A donor off centre in a square quantum well in a magnetic field

An electron between hard walls at z = 0 and 0.75 has H = ½(p + A)² − 1/r, with r measured from z = 0.09375 on the axis, and A = (−y, x), in effective atomic units. In the continuum, enclose E, the lowest level with L_z = −1, measured from (8/9)π² + 1.

Bounds are rounded outwards (lower ones down, upper ones up), with the costs Δ rounded down, and θ and the lowest K up. Percentages come from the printed bounds, and the one after “at most” is rounded up.

With ρ the distance in the plane, 1/r ≤ 1/ρ, and dropping the diamagnetic term gives the two-dimensional level n = 3/2, E ≥ −2/9 − 2, the last term being B(L_z − 1)/2.

Subband n is sin(nπz/0.75). The next six subbands, 2, 3, 4, 5, 6 and 7, cost 3, 8, 15, 24, 35 and 48 times (8/9)π² more than the lowest, or at least Δ = 26.3, 70.1, 131, 210, 307 and 421. Hydrogen's ground state and the diamagnetic inequality give ⟨1/r⟩ ≤ √(2⟨K⟩) for the whole kinetic energy K. The ratio of that bound to K's excess over the threshold falls as K grows. So in the higher subbands it is greatest at their lowest K, about 36.1, where it's √72.2/26.3 ≤ θ = 0.33. So 0.67Δ is left after the attraction. Let V(ρ) be the elements of 1/r from the lowest subband, with V₁ the diagonal one. Keeping that subband alone, the planar well of depth V₁ bounds E from above. Completing a square with each higher subband's remaining cost gives the deeper well W = V₁ + ΣV²/(0.67Δ), which bounds it from below. The table shows three of the V. Its W sums five, unrounded, and charges the rest of the variance to the sixth Δ.
ρ | 1/ρ | V₁ | V to 2 | V to 3 | V to 4 | variance of 1/r | W | 2.11/ρ − 1.645 + 0.5ρ²
0.03 | 33.3 | 5.22 | 3.6 | 2.6 | 1.8 | 26 | 6.16 | 68.7
0.05 | 20.0 | 4.75 | 2.9 | 1.7 | 1.0 | 13 | 5.29 | 40.6
0.08 | 12.5 | 4.25 | 2.2 | 1.0 | 0.46 | 5.9 | 4.54 | 24.7
0.1 | 10.0 | 3.99 | 1.8 | 0.72 | 0.28 | 4.0 | 4.19 | 19.5
0.2 | 5.00 | 3.06 | 0.89 | 0.15 | 0.018 | 0.81 | 3.11 | 8.93
0.4 | 2.50 | 2.04 | 0.29 | −0.017 | −0.0010 | 0.082 | 2.04 | 3.71
0.6 | 1.67 | 1.49 | 0.12 | −0.018 | 0.0022 | 0.014 | 1.49 | 2.05
1 | 1.00 | 0.956 | 0.032 | −0.0073 | 0.0016 | 0.0011 | 0.956 | 0.965
2 | 0.500 | 0.494 | 0.0045 | −0.0012 | 3.2e-4 | 2.2e-5 | 0.494 | 1.41
3 | 0.333 | 0.332 | 0.0014 | −3.8e-4 | 1.0e-4 | 2.1e-6 | 0.332 | 3.56
The last column is proved to exceed W, so E ≥ −2 + 1.645 − 2.11²/(2·1.5²) ≥ −1.345. The mean squared separation along z is 0.5625·(43/192 − 0.5/π²) ≈ 0.09748, so far out V₁ ≈ 1/ρ − 0.0487/ρ³.

Fine staircases put V₁'s level between −0.882178 and −0.881910, so E ≤ −0.881910. All the V² add up to the variance of 1/r in the lowest subband, so W's sum can stop after a few terms, with the remainder charged to the next Δ:
terms | next Δ | lower | gap/binding | seconds
0 | 26.3 | −0.882794 | 0.10% | 0.5
1 | 70.1 | −0.882777 | 0.098% | 0.5
2 | 131 | −0.882776 | 0.098% | 0.6
3 | 210 | −0.882776 | 0.098% | 0.5
5 | 421 | −0.882776 | 0.098% | 0.5
So one subband misses at most 0.099% of the binding energy, which is taken at the upper bound. The staircases' own error is 31% of the last gap.

The one-subband state has ⟨ρ⟩ ≈ 1.19 and ⟨V₁⟩ ≈ 0.932, and ⟨V²⟩/Δ is 0.010/26.3 ≈ 3.8e-4 for 2, 3.7e-4/70.1 ≈ 5.3e-6 for 3, 5.1e-5/131 ≈ 3.9e-7 for 4, 1.6e-5/210 ≈ 7.6e-8 for 5 and 3.4e-6/307 ≈ 1.1e-8 for 6 (uncertified).

Scaling the whole geometry, with each E measured from its own subband:
width | θ | lower | upper | gap/binding
0.225 | 0.096 | −0.948874 | −0.948583 | 0.031%
0.45 | 0.2 | −0.923695 | −0.923325 | 0.040%
0.6 | 0.26 | −0.903717 | −0.903181 | 0.059%
0.75 | 0.33 | −0.882776 | −0.881910 | 0.098%
0.9 | 0.4 | −0.86171 | −0.86024 | 0.17%